The transverse-field Ising model on a ring of 10 with one edge capped, at Γ = 2

With Pauli matrices on 11 sites, H = C − Γ Σ Xᵢ and C = Σ J ZᵢZⱼ over 12 bonds:
J = −1 on 1–2, 1–10, 1–11, 2–3, 2–11, 3–4, 4–5, 5–6, 6–7, 7–8, 8–9, 9–10
Bound the lowest energy E₀.

Bounds are rounded outwards (lower ones down, upper ones up), and the values g(b) are rounded down before they are summed. Errors come from the printed bounds.

C is least, −12, in 2 configurations, such as all up. So −12 − 11×2 = −34 ≤ E₀ ≤ −22, the energy with every X = 1. Give each site half of its bonds' energy, of size at most ½Σ|J|. Xᵢ anticommutes with that, so E₀ ≥ −9×√(2² + 1²) − 2×√(2² + 1.5²) ≥ −25.125.

No off-diagonal element is positive, so E₀ ≥ min Hψ/ψ over configurations, for any ψ > 0 (Barta). Take ψ = r^(C/2) with r = 0.782. If flipping site i raises C by 2bᵢ, then Hψ/ψ = Σ g(bᵢ) with g(b) = −b/2 − 2×0.782ᵇ, which is at least −2.457 at b = 3, −2.224 at 2, −2.064 at 1, −2 at 0, −2.058 at −1, −2.271 at −2, −2.683 at −3. The worst configuration at each value of C:
C | configurations | down spins of the worst | Hψ/ψ
−12 | 2 | {} | 2g(3) + 9g(2) ≥ −24.93
−8 | 74 | {4} | 2g(3) + 6g(2) + 2g(0) + g(−2) ≥ −24.529
−6 | 36 | {1} | 7g(2) + g(1) + 2g(0) + g(−3) ≥ −24.315
−4 | 324 | {4,6} | 2g(3) + 4g(2) + 2g(0) + 3g(−2) ≥ −24.623
−2 | 336 | {2,4} | 5g(2) + g(1) + 2g(0) + 2g(−2) + g(−3) ≥ −24.409
0 | 420 | {4,6,8} | 2g(3) + 2g(2) + 2g(0) + 5g(−2) ≥ −24.717
2 | 504 | {2,4,6} | 3g(2) + g(1) + 2g(0) + 4g(−2) + g(−3) ≥ −24.503
4 | 186 | {3,5,7,9} | g(3) + g(2) + g(1) + g(0) + 7g(−2) ≥ −24.642
6 | 144 | {2,4,6,8} | g(2) + g(1) + 2g(0) + 6g(−2) + g(−3) ≥ −24.597
8 | 18 | {1,2,3,5,7,9} | g(1) + g(0) + g(−1) + 8g(−2) ≥ −24.29
10 | 4 | {1,3,5,7,9} | g(0) + g(−1) + 8g(−2) + g(−3) ≥ −24.909
So Barta's bound is E₀ ≥ −24.93.

The eigenvector certifies −23.63048 ≤ E₀ ≤ −23.63047. It has mean X ≈ 0.92, and weight ≈ 0.022 on the 2 minima of C. Optimized Barta and Rayleigh bounds, with sizes counted after symmetry, and errors from that upper end relative to the 1.63047 that it gains below −22:
  log ψ ∝ C (1 parameter): −24.916 (79%) and −23.596 (2.1%)
  a weight per bond (7 parameters): −24.780 (71%) and −23.598 (2.0%)
  + ZᵢZⱼ at distance 2 (13 parameters): −23.941 (19%) and −23.6275 (0.18%)
  + all ZᵢZⱼ (30 parameters, 0.1 s): −23.743 (6.9%) and −23.63008 (0.024%)
  + any function of each bᵢ (31 parameters, 0.1 s): −23.698 (4.1%) and −23.63035 (<0.01%)
Minimizing ⟨H⟩ subject only to ⟨O†O⟩ ≥ 0 needs no enumeration. It gives −23.712 (5.0%; 96 moments) with O spanned by 1 and single Paulis, −23.712 (5.0%; 179 moments) with bond ZZ too and −23.6323 (0.11%; 986 moments, 0.4 s) with all bond strings.

The two simple lower bounds at other fields, each retuned:
Γ | anticommutation ≥ | r | Barta ≥ | E₀ ≤
0.25 | −12.32 | 0.36 | −12.32 | −12.16
1 | −16.34 | 0.637 | −16.17 | −14.77
3 | −35.17 | 0.8465 | −34.99 | −34.05
10 | −110.68 | 0.951 | −110.60 | −110.30